Four electrons in a triple well, in one dimension

Four electrons (ħ = m = 1) move in the continuum on the whole line, in the potential v(x) = −5 exp(−(x + 3)²) − 5 exp(−x²) − 6 exp(−(x − 3)²). They have the softened Coulomb repulsion w(r) = 0.5/√(r² + 0.25). E is the lowest singlet, and E′ the lowest triplet.

Bounds, including those on v and orbital energies, are rounded outwards (lower ones down, upper ones up). Gaps come from the printed numbers.

Cutting the line at ±8 with Neumann conditions can only lower E, and v ≥ −0.001 outside. With one, two, three or four electrons out there, their repulsion dropped and the rest bounded as below, the energy is at least −11.648 − 0.001 = −11.649, −8.194 − 2 × 0.001 = −8.196, −4.465 − 3 × 0.001 = −4.468 or −4 × 0.001 = −0.004. So a lower bound for |x| < 8 holds on the whole line, up to −11.649.

Inside the cuts, orbitals 1 to 7 have energies of at least −4.465, −3.643, −3.601, −1.903, −1.489, −1.122, −0.252. Dropping w gives E ≥ −2 × 4.465 − 2 × 3.643 = −16.216.

A preliminary trial state gives E ≤ −14.75. Bazley's inequality w ≥ P[P(w + c)⁻¹P]⁻¹P − c holds for any projection P and shift c > 0. If P keeps the orbital products with energy under the cutoff −14.75 + 6c, all others stay at or above −14.75, and a finite matrix gives the bound. Projected singly, the pairs in the orbitals (1,1,2,2), even or odd under exchange, would trade means for harmonic means:
pair | number | ⟨w⟩ | 1/⟨1/(w + 0.1)⟩ − 0.1
(1,1) even | 1 | 0.743 | 0.682
(1,2) odd | 3 | 0.140 − 0.0004 ≈ 0.140 | 0.128
(1,2) even | 1 | 0.140 + 0.0004 ≈ 0.140 | 0.129
(2,2) even | 1 | 0.465 | 0.310
First order is about −16.216 + 0.743 + 3 × 0.140 + 0.140 + 0.465 ≈ −14.448. The cutoff −14.15 keeps eight singlets and gives −14.820. The best trial state's main configurations in the first eight orbitals have these uncertified weights.
orbitals | energy | in that matrix's lowest state | in the best trial state
(1,1,2,2) | −2 × 4.465 − 2 × 3.643 = −16.216 | 0.5445 | 0.5432
(1,1,3,3) | −2 × 4.465 − 2 × 3.601 = −16.132 | 0.3770 | 0.3768
(1,1,2,3) | −2 × 4.465 − 3.643 − 3.601 = −16.174 | 0.0780 | 0.0777
(1,2,2,7) | −4.465 − 2 × 3.643 − 0.252 = −12.003 | left out | 0.0002
(2,2,4,4) | −2 × 3.643 − 2 × 1.903 = −11.092 | left out | 0.0002
all others | – | 0.0005 | 0.0019

Rayleigh–Ritz with walls at ±8 gives upper bounds, and gaps are relative to w's effect, 1.46.
c | cutoff | Neumann states | lower | upper | gap | time
0.1 | −14.15 | 8 | −14.820 | −14.743 | 5.3% | 40 ms
0.3 | −12.95 | 20 | −14.793 | −14.745 | 3.3% | 30 ms
0.7 | −10.55 | 112 | −14.764 | −14.750 | 0.96% | 60 ms
1 | −8.75 | 269 | −14.7592 | −14.7513 | 0.54% | 0.11 s
1.5 | −5.75 | 957 | −14.7552 | −14.7519 | 0.23% | 0.66 s
So −14.7552 ≤ E ≤ −14.7519. Removing electrons in turn (the least spin is lowest, by Lieb–Mattis) leaves three electrons in [−11.6455, −11.6434], costing 3.1064 to 3.1118, then two electrons in [−8.19371, −8.19369], costing 3.44969 to 3.45181, then one electron in [−4.46405, −4.46404], costing 3.72964 to 3.72967.

The same method encloses the other states.
state | bound without w (inside the cuts) | main orbitals and weight | lower | upper | minus E
lowest triplet | −16.174 | (1,1,2,3), over 99% | −14.7516 | −14.7484 | [0.0003, 0.0068]
lowest quintet | −13.612 | (1,2,3,4), over 99% | −12.43173 | −12.43086 | [2.32017, 2.32434]
The ratio of the quintet's excitation energy to the triplet's lies in [341.2, 7747.8].

Other repulsions give:
w | E | E′ − E (≥ 0 by Lieb–Mattis)
0.05/√(r² + 0.25) | [−16.05054, −16.05046] | [0.02166, 0.02190]
0.125/√(r² + 0.25) | [−15.82662, −15.82625] | [0.01116, 0.01238]
0.25/√(r² + 0.25) | [−15.4673, −15.4643] | [0.0039, 0.0097]
0.75/√(r² + 0.25) | [−14.058, −14.044] | [0, 0.016]